A moment hierarchy for Mn₂₁ as a ring of 7 diamonds

All 21 sites are Mn³⁺ (s = 2). H = Σ J Sᵢ·Sⱼ over 35 bonds (model values, cm⁻¹):
J = 12 on 2–3, 5–6, 8–9, 11–12, 14–15, 17–18, 20–21
J = 10 on 1–2, 1–3, 1–20, 1–21, 2–4, 3–4, 4–5, 4–6, 5–7, 6–7, 7–8, 7–9, 8–10, 9–10, 10–11, 10–12, 11–13, 12–13, 13–14, 13–15, 14–16, 15–16, 16–17, 16–18, 17–19, 18–19, 19–20, 19–21
It has 4.8×10¹⁴ states and 1792 site symmetries. Enclose its ground-state energy E₀.

Bounds are rounded outwards (lower ones down, upper ones up). Gaps and percentages come from the printed bounds.

Luttinger–Tisza. As a matrix, J + diag(μ) ⪰ 0 for μ = 33.4 on {1,4,7,10,13,16,19} and 12.1 on {2,3,5,6,8,9,11,12,14,15,17,18,20,21}. Then H + ½Σ μSᵢ² is a sum of squares, and E₀ ≥ −½Σ μ s(s+1) = −½(7×33.4×6 + 14×12.1×6) ≥ −1209.60. With s² instead, unentangled states have ⟨H⟩ ≥ −806.40.

Or split H into solvable pieces and their symmetry images, and add up the minima. S(A) sums the spins on the sites A:
  4 S₁·S(2,3,20,21) ≥ −4×2×(8 + 1) = −72 [7 images]
  3 S(1,2,3)² ≥ 0 [14 images]
Pairs in several pieces get their full J: 6 + 4 = 10 on 1–2; 2×6 = 12 on 2–3 (and pairs equivalent by symmetry). Subtract the squares' s(s+1) terms, 126×6 = 756. So E₀ ≥ −7×72 − 756 = −1260. Luttinger–Tisza's optimum would make 4 S₁·S(2,3,20,21) ≈ −80.0, below its minimum.

Matrix-product states of spin 6 keeping 10, 30, 100 and 300 multiplets (28 s) certify E₀ ≤ −944.47, −952.90, −953.59 and −953.60. From below, minimize ⟨H⟩ over moments that obey ⟨O†O⟩ ≥ 0 for O in a growing span of operators, and two commutator conditions that any ground state meets. Quadratics are Sᵢ·Sⱼ, Sᵢ×Sⱼ and the symmetric traceless tensors SᵢᵃSⱼᵇ (also with i = j). Gaps are relative to the best trial energy, −953.60:
  the identity and the 21 spins, which is Luttinger–Tisza with the best μ (11 moments, <0.1 s): E₀ ≥ −1204.01, gap 26%
  + quadratics on the 35 bonds (88 moments, 0.1 s): E₀ ≥ −976.18, gap 2.4%
  + quadratics on 70 pairs within distance 2 (172 moments, 0.2 s): E₀ ≥ −970.20, gap 1.7%
  + quadratics on all 210 pairs (450 moments, 1 s): E₀ ≥ −966.97, gap 1.4%
  + ⟨[H, Sᵢ·Sⱼ×Sₖ]⟩ = 0 (450 moments, 0.9 s): E₀ ≥ −966.47, gap 1.3%
  + ⟨[O†, [H, O]]⟩ ≥ 0 (450 moments, 3 s): E₀ ≥ −965.27, gap 1.2%
  + Sᵢ(Sⱼ·Sₖ) and Sᵢ·Sⱼ×Sₖ on connected sites (866 moments, 4 s): E₀ ≥ −959.54, gap 0.62%
So −45.693 ≤ E₀/21 ≤ −45.409. Entanglement gains at least −806.4 + 953.6 = 147.2 cm⁻¹, and the enclosure's width, 5.94, is 4.0% of that.

The quadratics gain 237.04 in reaching −966.97. That bound falls to −998.38 (13% of the gain lost) without Sᵢ·Sⱼ, falls to −1140.63 (73% of the gain lost) without Sᵢ×Sⱼ and falls to −967.90 (under 1% of the gain lost) without the tensors.

Uncertified mean ⟨Sᵢ·Sⱼ⟩ in the last relaxation (trial state in brackets), for 182 of the 210 pairs:
  distance 1: −3.34 (−3.28) on 28 pairs like 1–2, −0.30 (−0.43) on 7 pairs like 2–3
  distance 2: 3.58 (3.57) on 7 pairs like 1–4, 1.97 (1.88) on 28 pairs like 2–5
  distance 3: −2.46 (−2.39) on 28 pairs like 1–5
  distance 4: 3.04 (3.01) on 7 pairs like 1–7, 1.77 (1.67) on 28 pairs like 2–8
  distance 5: −2.24 (−2.17) on 28 pairs like 1–8
  distance 6: 2.86 (2.83) on 7 pairs like 1–10
  distance 7: −2.19 (−2.12) on 14 pairs like 1–11
The pieces' gap of 32% arises as the trial state's unrounded correlations give 4 S₁·S(2,3,20,21) ≈ −52 against −72 and 3 S(1,2,3)² ≈ 12 against 0.

With ⟨H⟩ at most the trial energy, quadratics and commutators certify that in any ground state ⟨Sᵢ·Sⱼ⟩, averaged over the 7 pairs like 2–3, is in [−1.91, 1.51], which leaves its sign open. Likewise 12 ≤ S(S+1) ≤ 110.9, so the total spin is between 3 and 10.